Lehmann's bounds on four ³Σ⁺ levels of Li₃H⁸⁺ (line, R = 1 bohr)

Two electrons move in the continuum around fixed nuclei: Li(1), Li(2), H and Li(3) lie on a line in that order, with spacing R, where R = 1. In atomic units Ĥ = h₁ + h₂ + 1/r₁₂, with h = −∇²/2 − 3/r_Li(1) − 3/r_Li(2) − 1/r_H − 3/r_Li(3). Energies omit the nuclear repulsion, 2·3/1 + 9/1 + 3/2 + 9/2 + 9/3 = 24. The point group is C∞v, of whose rotations about the z axis only multiples of 45° are used to sort the states. In the sector ³Σ⁺ (totally symmetric), the levels are E₀ ≤ E₁ ≤ …, with each multiplet counted once. Enclose the lowest few together.

Energy bounds are rounded outwards (lower ones and ρ down, upper ones up), and certified gaps are rounded up. Heights above E₀ and their percentages come from the printed bounds.

The states of h below −2.36 are counted by the eigenvalues above 1 of its Birman–Schwinger kernel. Expanding that in 2024 Sturmians, with a bound on the rest, shows that eigenvalue number 27 is at most 0.985, so there are only 26: 10×σ + 5×π + 2×δ + φ. Gaussian orbitals |i⟩ approximate those, and 2×π + 2×σ more allow for correlation. Bounds on their residuals prove h ≥ Σ eᵢ|i⟩⟨i| − 2.36(1 − P), where P projects on all 32. These are the main ones used below, with their radius about the centre of charge, their mean inverse distance from each kind of centre (which shows where they sit) and their e:

orbital | √⟨r²⟩ | ⟨1/r_Li(1)⟩ | ⟨1/r_Li(2)⟩ | ⟨1/r_H⟩ | ⟨1/r_Li(3)⟩ | e
1σ | 0.904 | 1.54 | 2.60 | 0.86 | 0.46 | −10.290
2σ | 1.33 | 2.06 | 1.31 | 0.92 | 0.87 | −8.405
3σ | 1.54 | 0.85 | 0.85 | 1.00 | 2.38 | −8.065
4σ | 1.20 | 0.68 | 1.15 | 1.60 | 1.16 | −5.726
5σ | 1.7 | 0.80 | 0.86 | 0.70 | 0.44 | −4.361
6σ | 2.2 | 0.84 | 0.66 | 0.51 | 0.46 | −3.741

Without repulsion a configuration has its bare energy, the sum of its e. A state with an electron outside P is only known to lie above −10.290 − 2.36 = −12.650, a ceiling on every bound from these orbitals. Bazley's projection restores part of the repulsion: by Cauchy–Schwarz, 1/r₁₂ is at least the operator that is (Q r₁₂ Q)⁻¹ on a set Q of configurations and 0 elsewhere, so that replacement lowers every level.

Alone in Q, a configuration is lifted by 1/⟨r₁₂⟩, which is less than its true ⟨1/r₁₂⟩, while the others stay at their bare energies. The lowest few are:

sector | configuration | bare | ⟨r₁₂⟩ | bare + 1/⟨r₁₂⟩ | ⟨1/r₁₂⟩
³Σ⁺ | 1σ 2σ | −10.290 − 8.405 = −18.695 | 1.411 | −17.99 | 0.847
³Σ⁺ | 1σ 3σ | −10.290 − 8.065 = −18.355 | 1.982 | −17.85 | 0.595
³Σ⁺ | 2σ 3σ | −8.405 − 8.065 = −16.470 | 2.551 | −16.08 | 0.444
³Σ⁺ | 1σ 4σ | −10.290 − 5.726 = −16.016 | 1.557 | −15.37 | 0.780
³Σ⁺ | 1σ 5σ | −10.290 − 4.361 = −14.651 | 1.596 | −14.02 | 0.732
³Σ⁺ | 2σ 4σ | −8.405 − 5.726 = −14.131 | 1.791 | −13.57 | 0.689
³Σ⁺ | 1σ 6σ | −10.290 − 3.741 = −14.031 | 1.948 | −13.52 | 0.621

That projection supplies a ρ ≤ Eₙ. Take the lowest n Ritz functions ψ of K correlated Gaussians, with upper bounds λ and residuals r = (Ĥ − λ)ψ. If their matrix of (Ĥ − x)(Ĥ − ρ) has k negative eigenvalues, then at least k levels lie between x and ρ, so Eₙ₋ₖ > x. That is Lehmann's bound. Even with half its kinetic energy, h is certified to stay above −17. So with T the electrons' kinetic energy and any s > 0, Ĥ + c ≥ (T + s)/2 for c = 34 + s/2. Dividing the product by Ĥ + c gives a weighted bound, in which (ρ + c)μ takes the place of ‖r‖² when x is near λ, for a certified μ ≥ 2⟨r|(T + s)⁻¹|r⟩. For comparison, "one by one" estimates the gap from applying that to single functions from the top down, each taking as its ρ the better of the result for the level above and Bazley's bound on it.

³Σ⁺ has 12·11/2 (σ⊗σ) + 7·6/2 (π⊗π) + 2·1/2 (δ⊗δ) = 88 configurations. With Q made from the lowest orbitals:

orbitals | size of Q | E₀ ≥ | E₁ ≥ | E₂ ≥ | E₃ ≥ | E₄ ≥
2 | 1 | −18.355 | −17.987 | −16.470 | −16.016 | −14.651
3 | 3 | −18.034 | −17.712 | −16.061 | −16.016 | −14.651
4 | 6 | −18.024 | −17.691 | −16.042 | −15.338 | −14.651
8 | 7 | −18.023 | −17.691 | −16.042 | −15.337 | −14.651
11 | 22 | −18.019 | −17.676 | −16.037 | −15.329 | −14.015
18 | 34 | −18.018 | −17.672 | −16.036 | −15.308 | −14.009
26 | 56 | −18.017 | −17.669 | −16.035 | −15.304 | −13.994
29 | 71 | −18.015 | −17.658 | −16.034 | −15.295 | −13.994
32 | 88 | −18.014 | −17.656 | −16.034 | −15.289 | −13.979

Take n = 4, ρ = −13.979, s = 10 and c = 39. In brackets is each Ritz value's gap to its weighted lower bound, with both rounded outwards:

K | λ₀ | λ₁ | λ₂ | λ₃ | seconds
8 | −17.384 (13.100) | −16.827 (9.861) | −15.190 (8.649) | −14.473 (7.079) | 0.5
16 | −17.831 (3.411) | −17.415 (3.531) | −15.729 (3.828) | −14.972 (4.111) | 0.9
32 | −17.952 (0.458) | −17.551 (0.593) | −15.947 (1.860) | −15.137 (2.033) | 2.0
64 | −17.980 (0.114) | −17.590 (0.165) | −15.992 (0.328) | −15.219 (0.606) | 5.9
128 | −17.987 (0.016) | −17.599 (0.024) | −16.003 (0.046) | −15.234 (0.106) | 17
256 | −17.9881 (0.0019) | −17.6006 (0.0031) | −16.0049 (0.0055) | −15.236 (0.014) | 63

At K = 256, the certified gaps compare with the estimates from the matrix's diagonal alone:

level | ‖r‖²/(ρ − λ) | unweighted gap | μ(ρ + c)/(ρ − λ) | weighted gap | one by one
E₀ | 3.02/4.0091 ≈ 0.75 | 0.86 | 0.000288·25.021/4.0091 ≈ 0.0018 | 0.0019 | 0.016
E₁ | 3.55/3.6216 ≈ 0.98 | 1.0 | 0.000426·25.021/3.6216 ≈ 0.0029 | 0.0031 | 0.0062
E₂ | 3.52/2.0259 ≈ 1.7 | 1.8 | 0.000432·25.021/2.0259 ≈ 0.0053 | 0.0055 | 0.014
E₃ | 2.48/1.257 ≈ 2.0 | 1.9 | 0.000666·25.021/1.257 ≈ 0.013 | 0.014 | 0.013

level | leading configurations (uncertified) | best enclosure | height above E₀
E₀ | 1σ 2σ 60%, 1σ 3σ 39% | [−17.9900, −17.9881] | —
E₁ | 1σ 3σ 60%, 1σ 2σ 39% | [−17.6037, −17.6006] | [0.3844, 0.3894] (±0.65%)
E₂ | 2σ 3σ over 99% | [−16.0104, −16.0049] | [1.9777, 1.9851] (±0.19%)
E₃ | 1σ 4σ 98% | [−15.250, −15.236] | [2.7381, 2.7540] (±0.29%)